Cutting a C₂₃H₁₇ radical with four hexagons into fragments: lower bounds in the Hubbard model

The molecule is C₂₃H₁₇, with the SMILES [CH](c1ccc(-c2ccccc2)cc1)c1cccc2ccccc12. Its 23 carbons, numbered in that order, have one π orbital each, and the 26 bonds are 1–2–…–11, 12–13, 14–15–…–23, 1–14, 2–13, 5–12, 6–11, 14–23 and 18–23. The Hamiltonian is H = −t Σ hᵢⱼ + U Σ nᵢ↑nᵢ↓, where hᵢⱼ = Σσ (c†ᵢσ cⱼσ + h.c.) hops along a bond. Here t = 1 and U = 4, so energies are in units of t.

We bound E₀, the lowest energy of this finite lattice model with 23 π electrons, using interacting pieces of at most six atoms.

Bounds are rounded outwards (lower ones down, upper ones up), unless marked “about”. Gaps and percentages come from the printed numbers.

From above, the best determinant found gives −12.036 and a matrix-product state of bond dimension 300 gives E₀ ≤ −14.733, with a hopping energy of −25.3. For a lower bound, put xᵢ = nᵢ − 1 and qᵢ = xᵢ²/2. Since Σxᵢ = 0, the on-site terms equal 4Σqᵢ. If H is cut into pieces, E₀ is at least the sum of their lowest eigenvalues, each taken over all electron numbers N and spins S (Anderson's bound).

Start with the bonds. Each term is shared equally among those of the 26 pieces that contain it. Like pieces share a row.

piece | how many | N, S | energy ≥
−h₁₂ + 2q₁ + (4/3)q₂ | 12 | 2, 0 | −1.3334
−h₃₄ + 2(q₃ + q₄) | 11 | 2, 0 | −1.2361
−h₅₆ + (4/3)(q₅ + q₆) | 3 | 2, 0 | −1.4416

So E₀ ≥ −12×1.3334 − 11×1.2361 − 3×1.4416 = −33.9227. The pieces' ground states disagree: ⟨q₅⟩ is 0.154 in {4, 5} but 0.171 in {5, 6} (the symmetry-averaged trial state has 0.127). Moving a little of a term to the piece where it contributes the higher energy raises the sum.

The next table tunes the shares, then adds a free-electron piece that spans the whole graph (its minimum is −Σ|one-electron levels|), and then lets overlapping pieces trade terms Sᵢ·Sⱼ, xᵢxⱼ and longer hops that cancel in the sum. A linking piece is a bond that those rings miss, with its neighbours if that makes at most six.

pieces | how many | atoms in each | equal | tuned | free piece | trades | gap/hopping energy | seconds
bonds | 26 | 2 | −33.93 | −33.86 | −26.11 | −26.11 | 45% | 3.6
stars (an atom and its neighbours) | 23 | 3–4 | −20.56 | −18.00 | −18.00 | −17.81 | 12% | 8.0
connected triples | 35 | 3 | −22.27 | −20.21 | −19.91 | −19.89 | 20% | 8.6
hexagons with linking pieces | 7 | 5–6 | −18.16 | −16.79 | −16.78 | −16.52 | 7.1% | 18
connected sets of four | 53 | 4 | −22.03 | −17.42 | −17.42 | −16.77 | 8.1% | 52
bonds with all their neighbours | 26 | 4–6 | −20.09 | −17.04 | −17.04 | −16.38 | 6.5% | 57

For the bonds with all their neighbours, the three steps remove 57%, 0% and 12% of the equal shares' gap. Without the free piece, the tuned bonds do worse than simply dropping U, which gives about −31.46.

Here is a whole certificate on the hexagons with linking pieces, with the shares from the column “tuned” rounded. A piece's slack is its mean in the trial state less its bound.

piece | copies | N, S | energy ≥ | slack
−0.8h₁₂ − 0.1h₁,₁₄ − 0.6(h₂₃ + h₂,₁₃) + 2q₁ + 4.1q₂ + 0.3(q₃ + q₁₃) − 0.1q₁₄ | 1 | 4, 1 or 6, 1 | −1.309 | 0.225
−0.2h₁₂ − 0.9h₁,₁₄ − 0.6h₁₄,₁₅ − h₁₄,₂₃ + 2q₁ − 0.2q₂ + 4.3q₁₄ + 0.2q₁₅ + q₂₃ | 1 | 5, 1/2 | −1.875 | 0.422
−0.4(h₂₃ + h₂,₁₃) − (h₃₄ + h₁₂,₁₃) − 0.7(h₄₅ + h₅,₁₂) + 0.1q₂ + 3.7(q₃ + q₁₃) + 4(q₄ + q₁₂) + 1.4q₅ | 1 | 6, 0 | −2.664 | 0.244
−0.3(h₄₅ + h₅,₁₂) − h₅₆ − 0.7(h₆₇ + h₆,₁₁) + 2.6q₅ + 4.6q₆ + 0.6(q₇ + q₁₁) | 1 | tie, 5 to 7 electrons | −1.882 | 0.322
−0.3(h₆₇ + h₆,₁₁) − (h₇₈ + h₈₉ + h₉,₁₀ + h₁₀,₁₁) − 0.6q₆ + 3.4(q₇ + q₁₁) + 4(q₈ + q₉ + q₁₀) | 1 | 5, 1/2 or 7, 1/2 | −2.900 | 0.085
−0.4h₁₄,₁₅ − (h₁₅,₁₆ + h₁₆,₁₇ + h₁₇,₁₈) − 0.3h₁₈,₂₃ − 0.2q₁₄ + 3.8q₁₅ + 4(q₁₆ + q₁₇) + 1.9q₁₈ + 0.4q₂₃ | 1 | 5, 1/2 or 7, 1/2 | −2.420 | 0.339
−(h₁₈,₁₉ + h₁₉,₂₀ + h₂₀,₂₁ + h₂₁,₂₂ + h₂₂,₂₃) − 0.7h₁₈,₂₃ + 2.1q₁₈ + 4(q₁₉ + q₂₀ + q₂₁ + q₂₂) + 2.6q₂₃ | 1 | 6, 0 | −3.770 | 0.450

So E₀ ≥ −1.309 − 1.875 − 2.664 − 1.882 − 2.900 − 2.420 − 3.770 = −16.820. The slacks add up to 2.087, which is this certificate's gap, and 22% of that lies in the piece on {18, 19, 20, 21, 22, 23}. The best entry in the table of all the cuts gives −16.38 ≤ E₀ ≤ −14.733.